Free energy of the spin-½ Heisenberg antiferromagnet on the pyrochlore lattice with two types of bond at T = 8

The infinite pyrochlore lattice has sites A, B, C and D in each cell (x,y,z). With a bare letter meaning cell 0, the bonds of type 1 are the translates of A–B, A–C, A–D, B–C, B–D and C–D; those of type 2 are the translates of A–B(−1,0,0), A–C(0,−1,0), A–D(0,0,−1), B–C(1,−1,0), B–D(1,0,−1) and C–D(0,1,−1). Each site has Pauli matrices σ = (X, Y, Z), and H is the sum of σᵢ·σⱼ over bonds of type 1 and 2 σᵢ·σⱼ over bonds of type 2. Bound f = −T ln tr e^(−H/T) per site.

Bounds are rounded outwards (lower ones down, upper ones up). Gaps and their scale Δ come from the printed numbers, and Δ is rounded up.

Cover the lattice with copies of a tile of N sites. The product of their Gibbs states gives Nf ≤ −T ln tr e^(−H_tile/T) + ⟨cut bonds⟩ (Gibbs–Bogoliubov). For a lower bound, put bonds related by H's symmetries in one class, and divide each coupling in the tile by the share of its class that the tiles keep. H is then the mean of that tiling's symmetric images, and as f is concave in H, Nf is at least the scaled tile's free energy.

The tile 1 = D(0,0,−1), 2 = C(0,−1,0), 3 = B(−1,0,0), 4 = A has these levels.
total spin 0: −12 (×2)
total spin 1: −4 (×3)
total spin 2: 12
The trace is 2e^(3/2) + 9e^(1/2) + 5e^(−3/2) ≈ 24.918, and the cut bonds average zero, so f ≤ −6.4311. It lacks a class of bond, and so gives no lower bound.

These are the bounds from the tiles found to keep the most squared coupling, with times that leave out that search.
N | bonds kept | f ≥ | f ≤ | time
4 | 6 of 12 | – | −6.4311 | 0.01 s
8 | 13 of 24 | −9.3040 | −6.4523 | 0.04 s
12 | 21 of 36 | −7.3829 | −6.4700 | 3 s

Now order the sites by z, then y, then x, then letter. Give each a shield, a few earlier sites, and let h be its bonds to earlier sites. By strong subadditivity, f is at least the mean over sites of ⟨h⟩ − T[S(site and shield) − S(shield)]. Each term alone is at least −T ln λmax(R), where R is e^(−h/T) traced over the site.
A has the earlier neighbours B(−1,0,0), C(0,−1,0), D(0,0,−1), and R has eigenvalues 2.227 (×4), 3.208 (×4). Its shield then grows by D(0,1,−1), C(1,−1,0), D(1,0,−1).
B has the earlier neighbours A, C(1,−1,0), D(1,0,−1), and R has eigenvalues 2.051 (×2), 2.371 (×2), 2.834 (×4). Its shield then grows by D(0,1,−1), D(1,1,−1), C(2,−1,0).
C has the earlier neighbours B, A, D(0,1,−1), and R has eigenvalues 2.076 (×2), 2.227 (×2), 2.520 (×4). Its shield then grows by D(0,2,−1), D(−1,2,−1), D(1,1,−1).
D has the earlier neighbours C, B, A, and R has eigenvalues 2.051 (×4), 2.260 (×4). Its shield then grows by D(−1,0,0), D(1,−1,0), D(0,−1,0).
So −2 ln(3.208 × 2.834 × 2.520 × 2.260) gives f ≥ −7.90. The Markov entropy decomposition instead minimizes that mean over density matrices that agree wherever their images under H's symmetries overlap, with shields grown to k sites. Its gap to the best tiling's f ≤ −6.4700 is given relative to Δ = 1.14, the most that the best lower bound lets f lie below −T ln 2.
k | unknown averages | f ≥ | gap/Δ | time
3 | 13 | −6.7360 | 23% | 0.3 s
4 | 80 | −6.6875 | 19% | 1 s
5 | 288 | −6.6837 | 19% | 6 s
6 | 1187 | −6.6819 | 19% | 28 s

These are some uncertified averages in the density matrices that attain those bounds, with a dash where none of them holds the sites.
average | k = 3 | k = 4 | k = 6
⟨XX⟩ on A, B | −0.119 | −0.106 | −0.104
⟨XX⟩ on A, B(−1,0,0) | −0.172 | −0.172 | −0.171
⟨ZZ⟩ on A, D(0,1,−1) | 0.188 | 0.043 | 0.018
⟨ZZ⟩ on B(−1,0,0), D(0,1,−1) | – | −0.077 | −0.006
⟨ZZ⟩ on C(0,−1,0), D(0,1,−1) | – | −0.025 | −0.009
⟨ZZ⟩ on D(0,0,−1), D(0,1,−1) | – | −0.027 | −0.012
⟨ZZ⟩ on B, D(0,2,−1) | – | 0.091 | 0.039
⟨ZZ⟩ on A, D(0,2,−1) | – | 0.091 | 0.040
⟨ZZ⟩ on C, D(−1,0,0) | – | 0.057 | 0.029

With translations as the only lattice symmetry, k = 4 gives −6.7212. For comparison, the high-temperature series −T ln 2 − (45/4)T⁻¹ + (27/2)T⁻² + (849/8)T⁻³ is no bound. It is set beside the bounds on f here.
T | k = 4 ≥ | tiles ≤ | series
32 | −22.518 | −22.460 | −22.516
16 | −11.731 | −11.617 | −11.715
8 | −6.688 | −6.470 | −6.533
4 | −4.622 | −4.227 | −3.083
2 | −4.081 | −3.438 | 9.629